Frustrating spins 1 on a vertex-sharing pair of tetrahedra

All 7 sites have spin s = 1. H = Σ J Sᵢ·Sⱼ over 12 bonds:
J = 1 on 1–4, 2–4, 3–4
J = −1 on 4–5, 4–7, 5–6, 6–7
J = x on 1–2, 1–3, 2–3, 4–6, 5–7
As x rises from 0, bound the first point x* at which the ground state's total spin changes.

Bounds are rounded outwards (lower ones down, upper ones up), and the intercepts and slopes of the states' lines are rounded up. Percentages come from the printed bounds.

Write H = A + xB. For x ≤ 0, Lieb–Mattis applies to the sublattices {1,2,3} and {4,5,6,7}, of spins 3×1 = 3 and 4×1 = 4, so S = 1. Let E be the lowest energy with S = 1, and F that of the other 7 sectors. Certified diagonalization (<0.1 s) gives, at x = 0:
S | multiplets | energy ≥ | slope ⟨B⟩ ≤
0 | 36 | −6.001 | 3.001
1 | 91 | −7.888 | 4.951
2 | 105 | −7.654 | 4.853
3 | 84 | −7.277 | 4.706
4 | 49 | −6.711 | 4.511
The 3 sectors left out have energy ≥ −5.843.

Split B into solvable pieces, with S(…) summing spins:
  0.5 S(1,2,3)² ≥ 0
  S₄·S₆ ≥ −1×(1 + 1) = −2
  S₅·S₇ ≥ −1×(1 + 1) = −2
Subtract the squares' s(s+1) terms, 1.5×2 = 3. So B ≥ −2 − 2 − 3 = −7. By Weyl, F ≥ −7.654 − 7x while E's state at x = 0 gives E ≤ −7.887 + 4.951x, so x* ≥ 0.233/11.951 ≥ 0.0194.

E and F are concave, so they lie above their chords and below their states' lines ⟨A⟩ + x⟨B⟩. The spin holds while one of E's lines is under F's chords, and has changed once one of F's lines is under E's chords. A coarse scan first finds the spin changed at x = 0.5, so start there.
x = 0.5: E ≥ −5.422 with line −7.874 + 4.908x, and F ≥ −5.787 (S = 2) with line −6.693 + 1.814x.
  −7.887 + 4.951x minus F's chord is −0.233 at 0 and 0.3755 at 0.5, so x* ≥ 0.5×0.233/0.6085 ≥ 0.19.
  −6.693 + 1.814x minus E's chord is 1.195 at 0 and −0.364 at 0.5, so x* ≤ 0.5×1.195/1.559 ≤ 0.39.
x = 0.3: E ≥ −6.406 with line −7.884 + 4.93x, and F ≥ −6.206 (S = 2) with line −7.643 + 4.793x.
  [0, 0.3] is safe: at worst, at 0.3, −6.405 < −6.206.
  −7.884 + 4.93x minus F's chord is −0.199 at 0.3 and 0.368 at 0.5, so x* ≥ 0.3 + 0.2×0.199/0.567 ≥ 0.370.
  −6.693 + 1.814x minus E's chord is 0.2572 at 0.3 and −0.364 at 0.5, so x* ≤ 0.3 + 0.2×0.2572/0.6212 ≤ 0.383.
x = 0.39: E ≥ −5.9619 with line −7.8809 + 4.9207x, and F ≥ −5.9882 (S = 2) with line −6.7067 + 1.8427x.
  −7.8809 + 4.9207x minus F's chord is −0.19869 at 0.3 and 0.026373 at 0.39, so x* ≥ 0.3 + 0.09×0.19869/0.225063 ≥ 0.3794.
  −6.7067 + 1.8427x minus E's chord is 0.25211 at 0.3 and −0.026147 at 0.39, so x* ≤ 0.3 + 0.09×0.25211/0.278257 ≤ 0.3816.
x = 0.38: E ≥ −6.0112 with line −7.8813 + 4.9217x, and F ≥ −6.0066 (S = 2) with line −6.7076 + 1.845x.
  [0.3, 0.38] is safe: at worst, at 0.38, −6.011 < −6.007.
  −7.8813 + 4.9217x minus F's chord is −0.004454 at 0.38 and 0.026363 at 0.39, so x* ≥ 0.38 + 0.01×0.004454/0.030817 ≥ 0.3814.

So 0.3814 ≤ x* ≤ 0.3816. The width is 0.052% of the lower end, and Weyl's bound reached 5.1% of that end. To first order in x, S = 0 would cross at (−6.001 + 7.888)/(4.951 − 3.001) ≈ 0.968. Classical spins start to cant near 0.333. Further diagonalization finds a ground state with S = 2 at x = 0.383 and 0.5; S = 0 or 1 (tied to rounding) at x = 1; S = 0 at x = 1.5, 2, 3, 5 and 10.